Covering a molecule with small reduced density matrices: 8 electrons in 8 orbitals of the molecule BN(C)C(C)C with its N–C3 bond stretched to 3.60 Å

The molecule C₄H₁₂BN (SMILES BN(C)C(C)C, with its heavy atoms numbered from the left), with its N–C3 bond stretched from 1.45 to 3.60 Å. Bond lengths in Å: B–N 1.38; B–H7 1.17; C3–H10 1.09. We keep 8 electrons in 8 delocalized RHF/6-31G orbitals, named by their main parts, and freeze the other 40. Filled in the mean field: 1 = σ(C3–H10), 2 = σ(B–H7) − σ(N–C3), 3 = σ(B–H7) + σ(N–C3), 4 = π(B–N). Empty: 5 = σ*(N–C3), 6 = π*(B–N), 7 = σ*(C3–H10), 8 = σ*(B–H7).

H = Σ h_pq E_pq + ½ Σ (pq|rs)(E_pq E_rs − δ_qr E_ps), where E_pq = a_p†a_q + b_p†b_q, and a and b annihilate up and down electrons. Our bounds are for this finite model, defined by these rounded integrals, with h_pq = h_qp, (pq|rs) = (qp|rs) = (rs|pq) and all others zero. Repulsion integrals under 12 were replaced by their mean field. All energies are in millihartree.
h11 = −2341, h22 = −2477, h33 = −2475, h44 = −2585, h55 = −2216, h66 = −1989, h77 = −1436, h88 = −1514, h17 = −50, h23 = 218, h25 = 194, h28 = −38, h35 = −225, h38 = −115, h46 = 214, h57 = 27, h58 = −96
(11|11) = 691, (11|22) = 120, (11|33) = 197, (11|44) = 131, (11|55) = 377, (11|66) = 113, (11|77) = 632, (11|88) = 100, (22|22) = 454, (22|33) = 352, (22|44) = 353, (22|55) = 223, (22|66) = 374, (22|77) = 118, (22|88) = 480, (33|33) = 365, (33|44) = 368, (33|55) = 306, (33|66) = 307, (33|77) = 191, (33|88) = 319, (44|44) = 553, (44|55) = 283, (44|66) = 405, (44|77) = 128, (44|88) = 306, (55|55) = 425, (55|66) = 213, (55|77) = 363, (55|88) = 178, (66|66) = 453, (66|77) = 112, (66|88) = 401, (77|77) = 631, (77|88) = 98, (88|88) = 584
(15|15) = 32, (17|17) = 154, (23|23) = 161, (24|24) = 21, (25|25) = 44, (26|26) = 30, (28|28) = 94, (34|34) = 32, (35|35) = 116, (36|36) = 16, (38|38) = 49, (46|46) = 97, (57|57) = 22, (58|58) = 12, (68|68) = 26
(11|23) = −49, (11|25) = 35, (11|35) = −119, (11|57) = −25, (22|23) = 79, (22|25) = −20, (22|28) = −16, (22|35) = 97, (33|17) = 25, (33|23) = −45, (33|25) = −48, (33|28) = −18, (33|35) = 79, (33|38) = 14, (33|46) = −58, (33|58) = 15, (44|23) = −87, (44|25) = −85, (44|28) = 22, (44|35) = 124, (44|38) = 43, (44|46) = −112, (44|58) = 33, (55|15) = −23, (55|17) = 78, (55|23) = −89, (55|25) = −12, (55|35) = −43, (55|38) = 23, (55|46) = −54, (55|58) = 20, (66|23) = 28, (66|25) = −37, (66|28) = 56, (66|35) = 83, (66|38) = 38, (66|46) = 15, (77|15) = 13, (77|17) = −21, (77|23) = −47, (77|25) = 33, (77|35) = −114, (77|57) = −18, (88|23) = 159, (88|25) = 12, (88|28) = −25, (88|35) = 79, (88|38) = −38, (88|46) = 51, (88|58) = −32
(13|15) = −16, (15|17) = −22, (15|57) = 16, (17|35) = −33, (17|57) = 18, (23|25) = 59, (23|28) = −14, (23|35) = −22, (23|38) = −45, (23|46) = 81, (23|58) = −37, (24|34) = −20, (24|36) = 17, (25|35) = −57, (25|38) = −24, (25|46) = 37, (25|58) = −18, (26|34) = 21, (26|68) = 21, (28|35) = −13, (28|38) = 59, (28|46) = 23, (28|58) = 14, (34|36) = −13, (34|45) = 12, (35|46) = −37, (35|58) = 12, (36|68) = 12, (38|58) = 19, (46|58) = −20

We want to raise a lower bound on the energy E of the lowest singlet by treating small clusters of orbitals exactly. Which clusters should they be, and how much does it matter that they agree where they overlap? The variational 2-RDM (two-electron reduced density matrix) lower bound, or bootstrap, is a semidefinite program. Its unknowns are the one- and two-body moments (expectation values), and it minimizes ⟨H⟩ under conditions that the true state meets. The moments that it finds, the minimizer, need not be those of any state. They can be taken real, and averaged over spin rotations and the changes of orbitals' signs that leave H unchanged. We start with the sum rules ⟨N⟩ = 8, ⟨E_pq N⟩ = 8⟨E_pq⟩ and ⟨S²⟩ = 0, and with ⟨O†O⟩ ≥ 0 for every O that removes two electrons (the P condition), adds two (Q) or moves one (G). At each step we try several further conditions, and keep the cheapest that gains at least half as much as the best.

For orbital 1, say, α1 = a1†a1, β1 = b1†b1, α1′ = 1 − α1, n1 = E11, m1 = 2 − n1, S1 is its spin, and s1 and d1 project on single and double occupation. A configuration lists the number of electrons in each orbital. The upper bound comes from a truncated configuration-interaction (CI) trial state, here multireference CISD (up to two electrons moved from 22220000, 22022000 or 22121000), at −12123.341. Its main configurations, with their weights rounded down, are 22220000 89.5%, 22022000 3.5%, 22121000 1.4%, 21122000 1.2%, 22200200 0.80%, 02220020 0.65%. We build several such states with the help of full CI, which is affordable here, and pick one with a small error. Full CI also guides the search, by showing how much is left to gain. Numbers are computed in floating point unless they are called proved. Proved bounds are rounded outwards. Unproved energies and gains can be off by 1 in their last digit, as we round them so that they add up. Working uses the printed numbers, an expectation value given without working uses the unrounded moments, and a 0 may be a small number rounded.

Step 1. P, Q and G give −12137.744, which leaves a gap of 14.403. We show a few of the moments, rounded, in units of 10⁻⁴. We mostly pick ones that differ a lot from the trial state's, or that a test below depends on.
moment | meaning | trial state | minimizer
m4 | holes in π(B–N) | 278 | 673
m1m3 | holes in σ(C3–H10) times holes in orbital 3 | 35 | 327
m1n5 | holes in σ(C3–H10) times electrons in σ*(N–C3) | 66 | 389
m1n7 | holes in σ(C3–H10) times electrons in σ*(C3–H10) | 309 | 422
S4·S5 | spin correlation of π(B–N) and σ*(N–C3) | 3 | −107
E64² | a pair from π(B–N) to π*(B–N) | −1746 | −2345
E71² | a pair from σ(C3–H10) to σ*(C3–H10) | −1620 | −1853
Against the trial state, the minimizer changes the terms of H that move no electrons by +17.74. Among the others, it saves most on moving a pair from π(B–N) to π*(B–N) (−5.81), then a pair from σ(C3–H10) to σ*(C3–H10) (−3.59), then two electrons from orbital 2 and π(B–N) to σ*(N–C3) and π*(B–N) (−3.27).
With K = n5 + n6 + n7 + n8 electrons excited, ⟨K(K − 1)⟩/⟨K⟩ would be 1 for double excitations alone. It is 0.97 in the trial state and 1.70 in the minimizer, whose excitations come in larger bunches.

Erdahl's T1 condition is ⟨O†O + OO†⟩ ≥ 0 for any sum O of products of three annihilators. The three-body terms cancel. T2 is like T1, but for products of a creator followed by two annihilators. The negative eigenvalues of the whole T1 matrix, over spin orbitals, add up to −3698 in those units, with most weight on products of the orbitals 157 (15%), 346 (12%), 268 (7%) and 246 (6%). Those of T2 add up to −14520, led by 5†46 (4%), 3†17 (4%), 5†36 (3%) and 6†46 (2%).

To find the numbered tests, we scan thousands of simple inequalities at the minimizer, and pick a few that it breaks, favouring short ones with a large estimated gain.

(1) X = α5 + α7 + β7 − α1′ − β1′ takes integer values, so X(X − 1) ≥ 0.
⟨½X(X − 1)⟩ = ⟨α1′ + β1′ + α1′β1′ − α1′α5 − β1′α5 − α1′α7 − β1′α7 − α1′β7 − β1′β7 + α5α7 + α5β7 + α7β7⟩ = 127 + 127 + 116 − 94 − 101 − 110 − 101 − 101 − 110 + 5 + 25 + 96 = −121, which is impossible. The trial state gives 7.8.

(2) This tests the spins and occupations of σ(C3–H10), orbital 3 and σ*(C3–H10) with the T2 operators u = b3†a1b7 and v = b3†b1a7, writing (u,v) for ⟨u†v + vu†⟩.
(u,u) = ⟨α1β3′β7 + α1′β3β7′⟩ = ⟨α1′ − α1′β3′ − α1′β7 + β3′β7⟩ = 127 − 89 − 101 + 19 = −44, which is already impossible
(v,v) = ⟨β1β3′α7 + β1′β3α7′⟩ = ⟨β1′ − β1′β3′ − β1′α7 + β3′α7⟩ = 127 − 74 − 101 + 25 = −23, which is already impossible
(u,v) = ⟨−a1†b7†b1a7⟩ = −10
For O = u + v, (O,O) = −44 + (−23) + 2(−10) = −87, which is impossible. The trial state gives 15.7.

We can ask that a few orbitals have a positive reduced density matrix, with only the electron numbers and spins that the other orbitals can complete. Its higher moments are new unknowns, shared with any other condition on those orbitals.
A condition's cost is its number of Lagrange multipliers: one for an equation or inequality, and r(r + 1)/2 for each spin block with r rows, which makes 6304 for P, Q and G. Its least eigenvalue is that of its matrix at the current minimizer, in the moments' units, with a row for each distinct product of operators. Its gain is the rise in the bound when we add it and solve again. A density matrix has a row for each allowed state. Higher moments are chosen to make the least eigenvalue as large as possible, even where kept conditions share them.
We rank the small sets of orbitals by an estimate of their gain, and try the leading ones and a few others. Once we have kept two sets of four orbitals, we rank only sets of three, and try a set of four only if a test points to it or it was a runner-up in the last step.
condition | cost | least eigenvalue | gain
density matrix of {1,3,7} | 105 | −5.4 | 1.314
density matrix of {1,4,8} | 105 | 0.35 | 0.000
density matrix of {1,5,7} | 105 | −4.6 | 2.593
density matrix of {4,5,6} | 105 | −5.0 | 1.087
density matrix of {1,2,3,7} | 945 | −1.5 | 1.658
density matrix of {1,3,5,7} | 945 | −1.8 | 3.128
We keep the density matrix of {1,5,7}, and the gap falls to 11.810.

T2′ extends T2 by letting each of its two squares add its own single annihilators, on any of the same orbitals, to O. Braces limit O to some orbitals. Doublet or quartet limits O to that spin. Occupation probabilities are only the diagonal of a density matrix: each pattern of up and down electrons on the orbitals gets a nonnegative probability. Three-positivity is ⟨O†O⟩ ≥ 0 for every O with terms of degree one and three, with the three-body moments as new unknowns.
How much of that density matrix was needed? Each of these follows from it, and is tried in its place.
condition | cost | least eigenvalue | gain | part of its gain
occupation probabilities of {1,5,7} | 36 | −4.5 | 1.877 | 72%
T1 on {1,5,7} | 37 | −74 | 2.216 | 85%
quartet T2 on {1,5,7} | 45 | −15 | 0.402 | 16%
density matrices of {1,5}, {1,7} and {5,7} | 45 | −4.5 | 0.084 | 3%
T2′ on {1,5,7} | 606 | −25 | 1.086 | 42%
T1 on {1,5,7} plus T2′ on {1,5,7} | 643 | – | 2.444 | 94%
three-positivity on {1,5,7} | 1094 | −41 | 2.592 | over 99%

Step 2.
moment | meaning | trial state | minimizer
d6 | π*(B–N) doubly occupied | 89 | 188
m4 | holes in π(B–N) | 278 | 579
n5n6 | electrons in σ*(N–C3) times electrons in π*(B–N) | 117 | 544
S4·S6 | spin correlation of π(B–N) and π*(B–N) | −80 | −104
E64² | a pair from π(B–N) to π*(B–N) | −1746 | −2271
⟨K(K − 1)⟩/⟨K⟩ is 1.58, against 0.97 in the trial state.

(3) W = 3 S4·S6 + S5·S6 vanishes unless π*(B–N) has an unpaired electron. If only orbital 4 has one too, W ≥ −9/4, and if only 5 has, W ≥ −¾. If both have, W is 1 in the quartet and −1 ± ½√7 in the doublets. So, rounding down, W ≥ −(19/8) s6.
⟨(19/8) s6 + 3 S4·S6 + S5·S6⟩ = (19/8)(110) + 3(−104) + (−20) ≈ −71, which is impossible. The trial state gives 11.

(4) The spin of π(B–N) can couple to π*(B–N) only while that holds one electron, and S4·S6 is −¾ in a singlet and ¼ in a triplet. So S4·S6 ≥ −¾ s6.
⟨¾ s6 + S4·S6⟩ = ¾(110) + (−104) = −21.5, which is impossible. The trial state gives 0.4.

An independent density matrix keeps its higher moments to itself, which matters only if it has two or more orbitals in common with another.
condition | cost | least eigenvalue | gain if independent | gain
density matrix of {4,6} | 15 | −4.7 | – | 0.199
density matrix of {1,3,7} | 105 | −0.70 | 0.029 | 0.030
density matrix of {2,4,6} | 105 | −4.2 | – | 1.039
density matrix of {4,5,6} | 105 | −3.7 | – | 0.789
density matrix of {4,5,7} | 105 | −0.75 | 0.002 | 0.002
density matrix of {4,6,8} | 105 | −2.8 | – | 0.611
density matrix of {1,3,5,7} | 945 | −0.90 | 0.535 | 0.535
density matrix of {2,3,5,8} | 945 | −1.3 | – | 2.675
density matrix of {3,4,5,6} | 945 | −1.8 | – | 1.426
We keep the density matrix of {2,3,5,8}, and the gap falls to 9.135.

Step 3.
moment | meaning | trial state | minimizer
m4 | holes in π(B–N) | 278 | 543
m4n5 | holes in π(B–N) times electrons in σ*(N–C3) | 124 | 574
m4n6 | holes in π(B–N) times electrons in π*(B–N) | 440 | 808
n5n6 | electrons in σ*(N–C3) times electrons in π*(B–N) | 117 | 526
E64² | a pair from π(B–N) to π*(B–N) | −1746 | −2300
⟨K(K − 1)⟩/⟨K⟩ is 1.51, against 0.97 in the trial state.

The negative eigenvalues of T1 add up to −2173, led by 268 (12%), 345 (7%), 267 (7%) and 246 (4%). Those of T2 add up to −9294, led by 5†46 (4%), 6†46 (3%), 4†28 (3%) and 5†26 (2%).

(5) This tests the amplitude for moving a pair from π(B–N) to σ*(N–C3) with the T2 operators u = b5†a4a6, v = b6†a4a5 and w = b4†a5a6.
(u,u) = ⟨α4β5′α6 + α4′β5α6′⟩ = ⟨α6 + α4′β5 − α4′α6 − β5α6⟩ = 235 + 122 − 235 − 134 = −12, which is already impossible
(v,v) = ⟨α4α5β6′ + α4′α5′β6⟩ = ⟨α5 − α4′α5 + α4′β6 − α5β6⟩ = 818 − 165 + 169 − 134 = 688
(w,w) = ⟨β4′α5α6 + β4α5′α6′⟩ = ⟨1 − β4′ − α5 − α6 + β4′α5 + β4′α6 + α5α6⟩ = 10000 − 271 − 818 − 235 + 122 + 169 + 128 = 9095
(u,v) = ⟨−a6†b6†b5a5⟩ = −24
(u,w) = ⟨−a5†b5†b4a4⟩ = −410
(v,w) = ⟨a6†b6†b4a4⟩ = −1150
For O = 19u + 2v + w, (O,O) = 361(−12) + 4(688) + 9095 + 76(−24) + 38(−410) + 4(−1150) = −14489, which is impossible. The trial state gives 5263.

condition | cost | least eigenvalue | gain if independent | gain
density matrix of {2,4,5} | 105 | 1.2 | 0.000 | 0.000
density matrix of {2,4,6} | 105 | −2.1 | – | 0.521
density matrix of {4,5,6} | 105 | −3.3 | – | 0.579
density matrix of {4,6,8} | 105 | −1.1 | – | 0.147
density matrix of {2,3,4,6} | 945 | −1.1 | 1.359 | 1.373
density matrix of {2,4,5,6} | 945 | −1.5 | 1.793 | 1.818
We keep the density matrix of {2,4,5,6}, and the gap falls to 7.317.

Step 4.
moment | meaning | trial state | minimizer
m4 | holes in π(B–N) | 278 | 473
n6 | electrons in π*(B–N) | 284 | 451
m1n7 | holes in σ(C3–H10) times electrons in σ*(C3–H10) | 309 | 357
m4n7 | holes in π(B–N) times electrons in σ*(C3–H10) | 0 | 100
E64² | a pair from π(B–N) to π*(B–N) | −1746 | −2157
Against the trial state, the minimizer changes the terms of H that move no electrons by +19.63. Among the others, it saves most on moving a pair from π(B–N) to π*(B–N) (−3.98), then an electron from orbital 3 to σ*(N–C3) (−3.13), then two electrons from orbital 2 and π(B–N) to σ*(N–C3) and π*(B–N) (−2.73).
⟨K(K − 1)⟩/⟨K⟩ is 1.38, against 0.97 in the trial state.

(6) X = α1′ + α4′ − α7 takes integer values, so X(X − 1) ≥ 0.
⟨½X(X − 1)⟩ = ⟨α7 + α1′α4′ − α1′α7 − α4′α7⟩ = 98 + 1 − 97 − 23 = −21, which is impossible. The trial state gives 0.2.

condition | cost | least eigenvalue | gain if independent | gain
density matrix of {1,3,5} | 105 | −1.3 | 0.046 | 0.071
density matrix of {1,4,7} | 105 | −1.5 | 0.185 | 0.187
density matrix of {1,6,7} | 105 | −1.6 | 0.156 | 0.158
density matrix of {1,7,8} | 105 | −1.4 | 0.022 | 0.023
density matrix of {5,7,8} | 105 | −0.92 | 0.002 | 0.006
density matrix of {2,3,4,6} | 945 | −0.70 | 0.286 | 0.383
We keep the density matrix of {2,3,4,6}, and the gap falls to 6.934.

In one more step we solve with 5 conditions, but the one that we would keep narrows the gap by only 2%. We stop without it.

These four additions cost 2940. Leaving out each addition in turn would lose 1.017, 2.343, 0.828 and 0.383. For comparison, P, Q and G would leave 6.038 with all of T1 at a cost of 15792, or 2.674 with all of T2′ at a cost of 164856.

For the conditions that we kept, the Lagrange multipliers write H as a constant plus terms with nonnegative expectation values (a sum-of-squares certificate, too long to print). Rounding them and the trial state, checking in exact arithmetic and rounding the result outwards proves −12130.276 ≤ E ≤ −12123.341.
Evaluating the certificate in the trial state shows where the remaining gap is, rounded so as to add up: 0.193 in P, 0.614 in Q, 4.816 in G, 0.299 in the density matrix of {1,5,7}, 0.300 in the density matrix of {2,3,5,8}, 0.429 in the density matrix of {2,4,5,6} and 0.283 in the density matrix of {2,3,4,6}. Full CI gives −12125.548, so 2.207 of the gap is the trial state's own error.